Ising model on the bcc lattice, with J₁, J₄ and h

The infinite bcc lattice consists of the integer points (x, y, z) with all three coordinates even or all odd, with metric R² = x² + y² + z². Each site has a spin σ = ±1, and H = Σ J σᵢσⱼ − Σ h σᵢ, counting each pair once, with couplings labelled by symmetry class.

class | R² | example | pairs per site
1 | 3 | (0,0,0) to (1,1,1) | 4
4 | 11 | (0,0,0) to (3,1,1) | 12

Bound the ground-state energy per site, E₀, for (J₁, J₄, h) = (10, −1, 52), (5, −1, 2), (−12, 2, 1) and (12, −7, 11).

With spatial averages M = ⟨σ⟩ and C = ⟨σᵢσⱼ⟩, the energy per site is E = 4J₁C₁ + 12J₄C₄ − hM. An inequality that holds in every state of a small cluster can be averaged over all the cluster's symmetry images. That makes it a linear constraint on these moments in any configuration, periodic or not. Below, a, b, c, … are the values on a cluster's sites, in order, and brackets give the classes of their pairs. Each step adds a constraint that the last optimum violates, and minimizes E again. The steps were picked from a wider search, with the final certificate known.

For (10, −1, 52), E = −52M + 40C₁ − 12C₄. Term by term, E ≥ −104 at the moments (M, C₁, C₄) = (1, −1, 1).
On the pair a (0,0,0), b (1,1,1) [in class 1], L₁ = ⟨(1−a)(1−b)⟩ = 1 − 2M + C₁ ≥ 0. It was −2 at the last optimum; now linear programming gives E ≥ −52 at (0, −1, 1).
On the tetrahedron a (0,0,0), b (0,2,0), c (1,1,1), d (3,1,1) [ac, bc in class 1; ab, cd in a further class 2, with R² = 4; ad, bd in 4], ⟨(a+b+c−d−1)²⟩ = 5 − 4M + 4C₁ − 4C₄ ≥ 1, as the sum is odd, so L₂ = 1 − M + C₁ − C₄ ≥ 0. It was −1; now E ≥ −40 at (0, −1, 0).
On the parallelogram a (2,0,0), b (−1,1,1), c (0,0,0), d (1,1,1) [bc, cd, da in 1; ab in 4], one of a = b, b ≠ c, c ≠ d, d ≠ a must fail. Their failure rates obey (1 − C₄)/2 + 3(1 + C₁)/2 ≥ 1, or L₃ = 2 + 3C₁ − C₄ ≥ 0. It was −1; now E ≥ −184/5 at (1/5, −3/5, 1/5).
On a (1,1,−1), b (0,0,0), c (2,0,0), d (0,2,0), e (1,1,1), f (3,1,1), g (1,3,1) [ab, ac, ad, be, ce, cf, de, dg in 1; ae, bc, bd, ef, eg in 2; af, ag, cd, fg in a further class 3, with R² = 8; bf, bg, cg, df in 4], ⟨(a+b+c+d+2e−f−g−1)²⟩ = 11 − 8M + 14C₁ − 8C₄ ≥ 1, so L₄ = 5 − 4M + 7C₁ − 4C₄ ≥ 0. It was −4/5; now E ≥ −104/3 at (1/3, −1/3, 1/3).
On a (1,1,−1), b (0,0,0), c (2,0,0), d (0,2,0), e (1,−1,1), f (−1,1,1), g (1,1,1), k (0,0,2), l (2,2,2), add these lines, whose means follow the arrows:
  −3(a + e + f + l) − 6(b + c + d + k) − 12g → −48M
  6gl + 4(cg + dg + gk) + 3(ac + ad + bg + ce + df + ek + fk) + 2(ab + be + bf) → 45C₁
  −3(ak + al + cf + de + el + fl) → −18C₄
  bc + bd + bk − (ag + eg + fg) → 0, in class 2
Over 2⁹ states the least sum is −33, so L₅ = 11 − 16M + 15C₁ − 6C₄ ≥ 0. It was −4/3; now E ≥ −32 at (1/2, 0, 1/2).
The certificate is E + 32 = 10L₁ + 2L₅, in which no term is negative. From above, a search of periodic cells suggests σ = −1 only where z ≡ 0 mod 3 (3-site cell, C11b order). Per cell 8 of 12 and 16 of 36 pairs are antiparallel, and the moments are (1/3, −1/3, 1/9), so E₀ = −32.
Relative to the ordering energy (a uniformly random configuration’s energy minus this one’s), 32, the gap went 225%, 63%, 25%, 15%, 8.3%, 0, and dropping one constraint reopens it to 33% (L₁) or 8.3% (L₅). The simpler choice of σ = −1 only where x ≡ 0 mod 2 (2-site cell, B2 order) has moments (0, −1, −1), so the certificate's nonzero term is L₅ = 2, and it lies 2·2 = 4 above the lower bound.

For (5, −1, 2), E = −2M + 20C₁ − 12C₄. With L₁ to L₅, E ≥ −18 at (−1/3, −1/3, 1).
On a (1,1,−1), b (0,0,0), c (2,0,0), d (0,2,0), e (2,2,0), f (−1,1,1), g (1,1,1), add:
  2(ac + ae + bf + cg + df + eg) + ab + ad → 14C₁
  −3(cf + ef) → −6C₄
  2(ag + ce) − (bc + de) − 2fg → 0, in class 2
Over 2⁷ states the least sum is −8, so L₆ = 4 + 7C₁ − 3C₄ ≥ 0. It was −4/3; now E ≥ −102/7 at (−1/7, −1/7, 1).
On a (1,1,−1), b (0,0,0), c (2,0,0), d (0,2,0), e (1,1,1) [ab, ac, ad, be, ce, de in 1; ae, bc, bd in 2; cd in 3], ⟨(a+b+c+d+e)²⟩ = 5 + 12C₁ + 6C₂ + 2C₃ ≥ 1, so 2 + 6C₁ + 3C₂ + C₃ ≥ 0. On a (−1,−1,−1), b (2,0,0), c (0,2,0), d (1,1,1), e (0,0,2) [bd, cd, de in 1; bc, be, ce in 3; ab, ac, ae in 4; ad in a further class 5, with R² = 12], ⟨(b+c+d+e−a)²⟩ = 5 + 6C₁ − 6C₄ + 6C₃ − 2C₅ ≥ 1, so 2 + 3C₁ − 3C₄ + 3C₃ − C₅ ≥ 0. On a (1,1,−1), b (2,0,0), c (0,2,0), d (−1,−1,1), e (0,0,2) [ab, ac, de in 1; bc, be, ce in 3; ae, bd, cd in 4; ad in 5], ⟨(a+b+c−d−e)²⟩ = 5 + 6C₁ − 6C₄ − 2C₃ − 2C₅ ≥ 1, so 2 + 3C₁ − 3C₄ − C₃ − C₅ ≥ 0. On a (1,1,−1), b (−2,0,0), c (0,0,0), d (1,−1,1), e (0,2,2) [ac, cd in 1; bc in 2; ad, ce in 3; ab, ae, bd, de in 4; be in 5], ⟨(a−b+c+d−e)²⟩ = 5 + 4C₁ − 8C₄ − 2C₂ + 2C₅ ≥ 1, so 2 + 2C₁ − 4C₄ − C₂ + C₅ ≥ 0. Adding these four with weights 2, 1, 5 and 6 cancels C₂, C₃ and C₅ and leaves 28 + 42C₁ − 42C₄ ≥ 0, or L₇ = 2 + 3C₁ − 3C₄ ≥ 0. It was −10/7; now E ≥ −197/16 at (5/32, −1/2, 1/6).
On a (1,1,−1), b (0,0,0), c (2,0,0), d (0,2,0), e (2,2,0), f (1,−1,1), g (−1,1,1), k (1,1,1), l (0,0,2), add:
  −(a + b + c + d + f + g + k + l) → −8M
  4(ae + ek) + 3(ck + dk + kl) + 2(ac + ad) + ab + bf + bg + cf + dg + fl + gl → 28C₁
  −2(al + cg + df) − 3(ef + eg) → −12C₄
  2ak + ce + de − 2(fk + gk) → 0, in class 2
  cd + cl + dl + fg − 2(af + ag) → 0, in class 3
Over 2⁹ states the least sum is −16, so L₈ = 4 − 2M + 7C₁ − 3C₄ ≥ 0. It was −5/16; now E ≥ −12 at (0, −1/2, 1/6).
The certificate is E + 12 = L₆ + 2L₇ + L₈. Take σ = −1 only where 3x − z ≡ 0, 2 mod 8 (4-site cell). Per cell 12 of 16 and 20 of 48 pairs are antiparallel, which matches the optimum, so E₀ = −12.
Relative to the ordering energy, 12, the gap went 50%, 21%, 2.6%, 0, and dropping one constraint reopens it to 5.6% (L₆), 21% (L₇) or 2.6% (L₈). For general couplings the multipliers are (2J₁ + 6J₄ − h)/2 on L₆, −J₁ − 7J₄ on L₇ and h/2 on L₈. Varying h alone, the proof holds for 0 ≤ h ≤ 4.

For (−12, 2, 1), E = −M − 48C₁ + 24C₄. With L₁ to L₈, E ≥ −73 at (1, 1, −1).
On (0,0,0), (3,1,1) [in class 4], L₉ = ⟨(1−a)(1−b)⟩ = 1 − 2M + C₄ ≥ 0. It was −2; now E ≥ −72 at (0, 1, −1).
On the sites of L₆, add:
  −(ab + ad) − 2(ac + ae + bf + cg + df + eg) → −14C₁
  3(cf + ef) → 6C₄
  2(ag + ce) − (bc + de) − 2fg → 0, in class 2
Over 2⁷ states the least sum is −8, so L₁₀ = 4 − 7C₁ + 3C₄ ≥ 0. It was −6; now E ≥ −216/7 at (0, 1/7, −1).
On (−2,0,0), (0,0,0), (1,1,1) [bc in 1; ab in 2; ac in 4], (a−b+c)² ≥ 1 gives 1 − C₁ + C₄ − C₂ ≥ 0. On a (1,1,−1), b (−2,0,0), c (0,0,0), d (0,2,0), e (1,1,1) [ac, ad, ce, de in 1; ae, bc, cd in 2; bd in 3; ab, be in 4], ⟨(a+b−c−d+e)²⟩ = 5 − 8C₁ + 4C₄ + 2C₂ − 2C₃ ≥ 1, so 2 − 4C₁ + 2C₄ + C₂ − C₃ ≥ 0. On the centred tetrahedron a (0,0,0), b (2,2,0), c (1,1,1), d (2,0,2), e (0,2,2) [ac, bc, cd, ce in 1; ab, ad, ae, bd, be, de in 3], ⟨(a+b−2c+d+e−1)²⟩ = 9 − 4M − 16C₁ + 12C₃ ≥ 1, so 2 − M − 4C₁ + 3C₃ ≥ 0. Adding these three with weights 3, 3 and 1 cancels C₂ and C₃ and leaves L₁₁ = 11 − M − 19C₁ + 9C₄ ≥ 0. It was −5/7; now E ≥ −211/7 at (−5/7, 1/7, −1).
On a (1,1,−1), b (0,0,0), c (2,0,0), d (0,2,0), e (1,1,1) [ab, ac, ad, be, ce, de in 1; ae, bc, bd in 2; cd in 3], ⟨(b+c+d−a−e)²⟩ = 5 − 12C₁ + 6C₂ + 2C₃ ≥ 1, so 2 − 6C₁ + 3C₂ + C₃ ≥ 0. On a (−1,−1,−1), b (2,0,0), c (0,2,0), d (1,1,1), e (0,0,2) [bd, cd, de in 1; bc, be, ce in 3; ab, ac, ae in 4; ad in 5], ⟨(a+b+c−d+e)²⟩ = 5 − 6C₁ + 6C₄ + 6C₃ − 2C₅ ≥ 1, so 2 − 3C₁ + 3C₄ + 3C₃ − C₅ ≥ 0. On a (1,1,−1), b (2,0,0), c (0,2,0), d (−1,−1,1), e (0,0,2) [ab, ac, de in 1; bc, be, ce in 3; ae, bd, cd in 4; ad in 5], ⟨(b+c+d−a−e)²⟩ = 5 − 6C₁ + 6C₄ − 2C₃ − 2C₅ ≥ 1, so 2 − 3C₁ + 3C₄ − C₃ − C₅ ≥ 0. On a (1,1,−1), b (−2,0,0), c (0,0,0), d (1,−1,1), e (0,2,2) [ac, cd in 1; bc in 2; ad, ce in 3; ab, ae, bd, de in 4; be in 5], ⟨(a+b−c+d+e)²⟩ = 5 − 4C₁ + 8C₄ − 2C₂ + 2C₅ ≥ 1, so 2 − 2C₁ + 4C₄ − C₂ + C₅ ≥ 0. Adding these four with weights 2, 1, 5 and 6 cancels C₂, C₃ and C₅ and leaves 28 − 42C₁ + 42C₄ ≥ 0, or L₁₂ = 2 − 3C₁ + 3C₄ ≥ 0. It was −10/7; now E ≥ −28 at (0, 1/2, −1/6).
The certificate is E + 28 = (7/2)L₁₀ + L₁₁ + (3/2)L₁₂. Take σ = −1 only where x − z ≡ 0, 2 mod 8 (4-site cell). Per cell 4 of 16 and 28 of 48 pairs are antiparallel, which matches the optimum, so E₀ = −28.
Relative to the ordering energy, 28, the gap went 161%, 157%, 10%, 7.7%, 0, and dropping one constraint reopens it to 5.0% (L₁₀), 1.5% (L₁₁) or 7.7% (L₁₂). As C₁ = 1/2 − (1/4)L₁₀ + (1/4)L₁₂, any configuration within ε of E₀ has 1/2 − (1/14)ε ≤ C₁ ≤ 1/2 + (1/6)ε.

For (12, −7, 11), E = −11M + 48C₁ − 84C₄. With L₁ to L₁₂, E ≥ −215/3 at (1/3, 1/3, 1).
On the tetrahedron a (0,0,0), b (−1,1,1), c (2,0,0), d (1,3,1) [ab in 1; bc, cd, da in 4], one of a ≠ b, b = c, c = d, d = a must fail. Their failure rates obey (1 + C₁)/2 + 3(1 − C₄)/2 ≥ 1, or L₁₃ = 2 + C₁ − 3C₄ ≥ 0. It was −2/3; now E ≥ −179/3 at (1/3, 0, 2/3).
On a (1,1,−1), b (−2,0,0), c (0,0,0), d (1,−1,1), e (0,2,2) [ac, cd in 1; bc in 2; ad, ce in 3; ab, ae, bd, de in 4; be in 5], ⟨(a−b+c+d−e)²⟩ = 5 + 4C₁ − 8C₄ − 2C₂ + 2C₅ ≥ 1, so 2 + 2C₁ − 4C₄ − C₂ + C₅ ≥ 0. On a (0,0,0), b (2,2,0), c (3,1,1), d (1,3,1), e (0,0,2) [bc, bd in 1; ae in 2; ab, cd in 3; ac, ad, ce, de in 4; be in 5], ⟨(b+c+d−a−e)²⟩ = 5 + 4C₁ − 8C₄ + 2C₂ − 2C₅ ≥ 1, so 2 + 2C₁ − 4C₄ + C₂ − C₅ ≥ 0. Adding these two cancels C₂ and C₅ and leaves 4 + 4C₁ − 8C₄ ≥ 0, or L₁₄ = 1 + C₁ − 2C₄ ≥ 0. It was −1/3; now E ≥ −95/2 at (1/2, 0, 1/2).
On a cluster of 18 sites, optimized weights (not listed), checked on all 2¹⁸ states, give L₁₅ = 11 − 8M + 13C₁ − 16C₄ ≥ 0. It was −1; now E ≥ −47 at (1, 1, 1).
The certificate is E + 47 = (7/2)L₁ + 38L₁₄ + (1/2)L₁₅. Take σ = +1 everywhere. Per cell 0 of 4 and 0 of 12 pairs are antiparallel, which matches the optimum, so E₀ = −47.
Relative to the ordering energy, 47, the gap went 52%, 27%, 1.1%, 0, and dropping one constraint reopens it to 20% (L₁₄) or 1.1% (L₁₅). Dropping just L₁ costs nothing. As M = 1 − (5/2)L₁ − 4L₁₄ + (1/2)L₁₅, and M ≤ 1 always, any configuration within ε of E₀ has 1 − (5/7)ε ≤ M ≤ 1.

The searches whose results were kept took 5 s.